Anticommutation bounds for Ising bonds with mixed axes on a 14-site fragment of the square lattice

With Pauli matrices X, Y, Z on 14 sites, H is the sum of
XᵢXⱼ on i–j = 1–2, 1–4, 2–5, 4–5, 7–8, 10–11, 10–13, 11–14, 13–14
2ZᵢZⱼ on i–j = 3–4, 3–8, 4–9, 6–7, 6–11, 7–12, 8–9, 11–12
Bound its lowest eigenvalue E₀.

Bounds, including those on the stars' eigenvalues, are rounded outwards (lower ones down, upper ones up). Percentages come from the printed bounds.

The 17 terms alone give E₀ ≥ −9×1 − 8×2 = −25. If strings P anticommute in pairs, (Σ cP)² = Σ c². Split H into such groups, and add up their minima:
  X₁X₄ + 2Z₄Z₉ ≥ −√5
  X₄X₅ + 2Z₃Z₄ ≥ −√5
  X₇X₈ + 2Z₃Z₈ ≥ −√5
  X₁₀X₁₁ + 2Z₆Z₁₁ ≥ −√5
  X₁₁X₁₄ + 2Z₁₁Z₁₂ ≥ −√5
  the 7 terms left, one by one, ≥ −10
So E₀ ≥ −4×1 − 5×√5 − 3×2 ≥ −21.181.

Halving some terms between two groups does better:
  X₁X₄ + 2Z₃Z₄ ≥ −√5
  X₄X₅ + 2Z₄Z₉ ≥ −√5
  0.5X₇X₈ + 2Z₆Z₇ ≥ −√4.25
  0.5X₇X₈ + 2Z₈Z₉ ≥ −√4.25
  X₁₀X₁₁ + 2Z₁₁Z₁₂ ≥ −√5
  X₁₁X₁₄ + 2Z₆Z₁₁ ≥ −√5
  the 6 terms left, one by one, ≥ −8
So E₀ ≥ −4×1 − 4×√5 − 2×√4.25 − 2×2 ≥ −21.068.

Or split H into stars, each with half of each of one site's bonds. Their lowest eigenvalues are at least −1 for {1,2,5,10,13,14}, −2 for {3,6,9,12}, −2.237 for {4,11} and −2.062 for {7,8}, so E₀ ≥ −22.598.

From above, take a stabilizer state with X₁X₂ = X₂X₅ = X₁₀X₁₃ = X₁₃X₁₄ = Z₃Z₄ = Z₃Z₈ = Z₄Z₉ = Z₆Z₇ = Z₆Z₁₁ = Z₇Z₁₂ = −1. Then Z₈Z₉ = Z₃Z₄·Z₃Z₈·Z₄Z₉ = −1 and Z₁₁Z₁₂ = Z₆Z₇·Z₆Z₁₁·Z₇Z₁₂ = −1. The other 5 terms average 0, as each anticommutes with one of these (X₁X₄ with Z₃Z₄, X₄X₅ with Z₃Z₄, X₇X₈ with Z₃Z₈, X₁₀X₁₁ with Z₆Z₁₁, X₁₁X₁₄ with Z₆Z₁₁). So E₀ ≤ −8×2 − 4×1 = −20.

A Lanczos vector on 16,384 states certifies E₀ ≤ −21.00652. Relative to that upper bound, the groups are 0.29% off, the stars 7.6% and the stabilizer state 4.8%. A moment bound minimizes ⟨H⟩ requiring only ⟨O†O⟩ ≥ 0, for O in the span of 1 and:
  the 42 single Paulis (9 moments after symmetry): no gain over −25
  the 17 terms, knowing only which anticommute (Lovász): E₀ ≥ −21.00654, <0.001% off
  the terms, with their true products (27 moments): E₀ ≥ −21.00654, <0.001% off
  + all strings on a site or bond (29 moments, 0.1 s): E₀ ≥ −21.00653, <0.001% off
  + products of touching terms (71 moments, 0.1 s): E₀ ≥ −21.00653, <0.001% off
  + products of any two terms (191 moments, 0.6 s): E₀ ≥ −21.00653, <0.001% off

Uncertified means of each type of term:
term | Lovász | last relaxation | a ground state
XX | −0.657 | −0.657 | −0.657
ZZ | −0.943 | −0.943 | −0.943